Weighted clusters for a compass–Heisenberg-type model on the square-kagome lattice, K = (−1, −1, −1), J = 0.3

Spins 1/2 with Pauli matrices σ = (X, Y, Z) sit on the infinite square-kagome lattice (corner-sharing triangles around squares and octagons). Its 2D cell has six sites (A1, A2, B1, B2, C1, C2), and B2(0,1) is B2 shifted by (0,1) cells. Each cell's twelve bonds form three symmetry classes:
class 1, K₁ = −1: x-bonds A1–B1, A1–B2(0,1), A2–B1, A2–B2(1,0) (making chains)
class 2, K₂ = −1: y-bonds A1–C2(0,1), A2–C1(1,0); z-bonds A1–C1, A2–C2 (making chains)
class 3, K₃ = −1: y-bonds B1–C1, B1–C2; z-bonds B2–C1, B2–C2 (making squares)
H = Σ K σᵞᵢσᵞⱼ + J Σ σᵢ·σⱼ counts each bond once, with J = 0.3. Here γ is the bond's own axis. Bound the ground-state energy per site, e.

Bounds are rounded outwards (lower ones down, upper ones up), and a tiny safety margin can shift even round values. Unless stated otherwise, gaps and percentages come from the printed numbers.

Let k₁, k₂, k₃ be the means of ⟨σᵞσᵞ⟩ over each class and c₁, c₂, c₃ those of ⟨σ·σ⟩ over each class. Then e = −(2/3)k₁ − (2/3)k₂ − (2/3)k₃ + 0.2 c₁ + 0.2 c₂ + 0.2 c₃. A symmetry that permutes the bonds' axes permutes X, Y and Z with them, by a rotation that includes time reversal if the permutation is odd. One bond is diagonal in Bell states, with levels 0.1, 1.3, −0.7, −0.7. Term by term, e ≥ −2 × 0.7 = −1.4000.

Any state bounds e from above. These repeat a unit along the given cell vectors, perhaps with commuting or disjoint gates on top, so that interval arithmetic can evaluate them on the infinite lattice.
optimized unit | repeated by | e ≤
twelve unentangled spins | (1,1) (1,−1) | −0.8939
twelve spins with 24 commuting gates exp(−iθSᶻSᶻ), one a bond, in local axes | (1,1) (1,−1) | −0.9130
one 14-site and one 10-site cluster | (2,0) (0,2) | −0.9117
one 12-site cluster joined by two 4-site gates | (1,1) (1,−1) | −0.9158

For Anderson's cluster bound, spread one cell's total couplings, −4 for k₁, −4 for k₂, −4 for k₃, 1.2 for c₁, 1.2 for c₂ and 1.2 for c₃, over the matching terms in a cluster, to make an operator W. Averaged over its symmetry copies, ⟨W⟩ = 6e in the ground state, so e ≥ λ/6 for its lowest eigenvalue λ. The weights can be tuned, and other terms added with weights that cancel over equivalent places, since neither changes that average. These are five of 46 clusters tried with tuned weights, each the best trade-off of bound and simplicity in its size range, except V, picked as a weaker contrast:
I, A1 with its four neighbours: A1, B1, B2(0,1), C1, C2(0,1)
II, a triangle with four of its six neighbours: A1, B1, C1, B2, A2(−1,0), B2(0,1), C2(0,1)
III, C1 with its four neighbours and four further sites: C1, B1, B2, A1, A2(−1,0), B1(−1,0), B2(0,1), C2(−1,0), C2(0,1)
IV, C1 with its four neighbours and six further sites: C1, B1, B2, A1, A2(−1,0), B1(−1,0), B2(0,1), C2(−1,0), C2(0,1), A2, A1(0,−1)
V, B1 with its four neighbours and six further sites: B1, C1, C2, A1, A2, C1(1,0), C2(0,1), B2(1,0), B2(0,1), A1(0,−1), A2(−1,0)

The table has certified lower bounds on e, with the number of free weights in brackets. The gap is from a row's best bound to the best trial state's energy, relative to that energy's magnitude, 0.9158.
cluster | sites | bonds by class | equal weights | tuned weights | added pair terms | added four-site terms | gap | seconds
I | 5 | 2+2+2 | −0.9435 | none free | none free | none free | 3.0% | <0.1
II | 7 | 3+3+3 | −0.9397 | −0.9344 (12) | −0.9324 (34) | not run | 1.8% | 0.3
III | 9 | 4+4+4 | −0.9348 | −0.9299 (6) | −0.9288 (17) | not run | 1.4% | 0.5
IV | 11 | 6+4+4 | −0.9575 | −0.9297 (8) | −0.9263 (27) | not run | 1.1% | 5
V | 11 | 4+6+4 | −0.9952 | −0.9351 (8) | −0.9272 (31) | not run | 1.2% | 5
On IV, tuned weights close 67% of the gap from −0.9575 and added pair terms 8.2%.

Number the sites of III from 1 to 9. Each row's terms share its weight evenly.
for | terms | equal weight | mean in a ground state of that W | tuned weight
k₁ | 2–4, 3–5 | −2 | 0.568 | −2.56
k₁ | 4–7, 5–6 | −2 | 0.566 | −1.44
k₂ | 1–4, 1–5 | −2 | 0.391 | −2.63
k₂ | 4–9, 5–8 | −2 | 0.224 | −1.37
k₃ | 1–2, 1–3 | −2 | 0.455 | −3.04
k₃ | 6–8, 7–9 | −2 | 0.631 | −0.96
c₁ | 2–4, 3–5 | 0.6 | 0.206 | 0.72
c₁ | 4–7, 5–6 | 0.6 | 0.216 | 0.48
c₂ | 1–4, 1–5 | 0.6 | −0.139 | 0.82
c₂ | 4–9, 5–8 | 0.6 | −0.509 | 0.38
c₃ | 1–2, 1–3 | 0.6 | −0.005 | 0.92
c₃ | 6–8, 7–9 | 0.6 | 0.336 | 0.28
Equal weights let k₃ be 0.455 on 1–2 but 0.631 on the equivalent 6–8. Tuning gives these two terms the weights −1.5 and −0.48, and both means become 0.498 in a mixture of the tuned W's lowest states. With these rounded weights, interval Cholesky factorization proves W ≥ −5.5790, so e ≥ −0.9299.

That optimum still tells apart operators that the lattice makes equivalent. Added terms equalize the sets (a) and (b) in turn, each the best of up to four tried, using two of the eleven further free weights.
set | added terms | mean just before its turn | weight
(a) | Y₁Y₆, Z₁Z₇ | −0.386 | 0.11
(a) | Y₂Y₉, Z₃Z₈ | −0.427 | −0.11
(b) | Y₁Y₄, Z₁Z₅ | −0.309 | 0.17
(b) | Y₅Y₈, Z₄Z₉ | −0.330 | −0.17
The twelve earlier weights are now −2.14, −1.86, −2.94, −1.06, −3.3, −0.7, 0.5, 0.7, 0.95, 0.25, 1.06, 0.14. With this rounding, W ≥ −5.5745, so e ≥ −0.9291, a gain of 0.0008. With unrounded weights, the two steps bring 61% and 39% of the gain. The table's −0.9288 comes from a separate certificate, with all 17 free weights tuned to seven decimals.

The best lower bound is the table's entry for IV with added pair terms, whose certificate isn't printed. So −0.9263 ≤ e ≤ −0.9158, which is 0.0219 to 0.0324 below the unentangled state's −0.8939. Diagonalizing 12 sites with periods (1,1) (1,−1) gives an uncertified −0.9215.
uncertified mean | optimum of cluster IV | best trial state | difference × coefficient in e
k₁ | 0.5071 | 0.5068 | 0.0002
k₂ | 0.3802 | 0.3682 | 0.0080
k₃ | 0.4894 | 0.4353 | 0.0361
c₁ | 0.0626 | 0.0557 | −0.0014
c₂ | −0.1722 | −0.2093 | −0.0074
c₃ | 0.0672 | −0.0576 | −0.0250
The last column adds up to 0.0105, which is cluster IV's gap.

Retuning cluster IV, without added terms, at other values of J gives these bounds, beside some of its uncertified means:
J | e ≥ | c₁ | c₂ | c₃
−0.3 | −1.5239 | 0.85 | 0.85 | 0.77
−0.1 | −1.2135 | 0.76 | 0.74 | 0.64
0.1 | −0.9997 | 0.41 | 0.06 | 0.53
0.5 | −1.0001 | −0.34 | −0.33 | −0.33
0.7 | −1.1819 | −0.54 | −0.47 | −0.67
1.1 | −1.7384 | −0.87 | −0.52 | −1.02
Used as a trial state at another J, the original ground state has energy e + ((2/3)c₁ + (2/3)c₂ + (2/3)c₃)(J − 0.3), which can't be below that row's bound. Since e ≤ −0.9158, J = 0.5 gives (2/3)c₁ + (2/3)c₂ + (2/3)c₃ ≥ (−1.0001 + 0.9158)/0.2 ≥ −0.422 and J = 0.1 gives (2/3)c₁ + (2/3)c₂ + (2/3)c₃ ≤ (−0.9997 + 0.9158)/(−0.2) ≤ 0.420.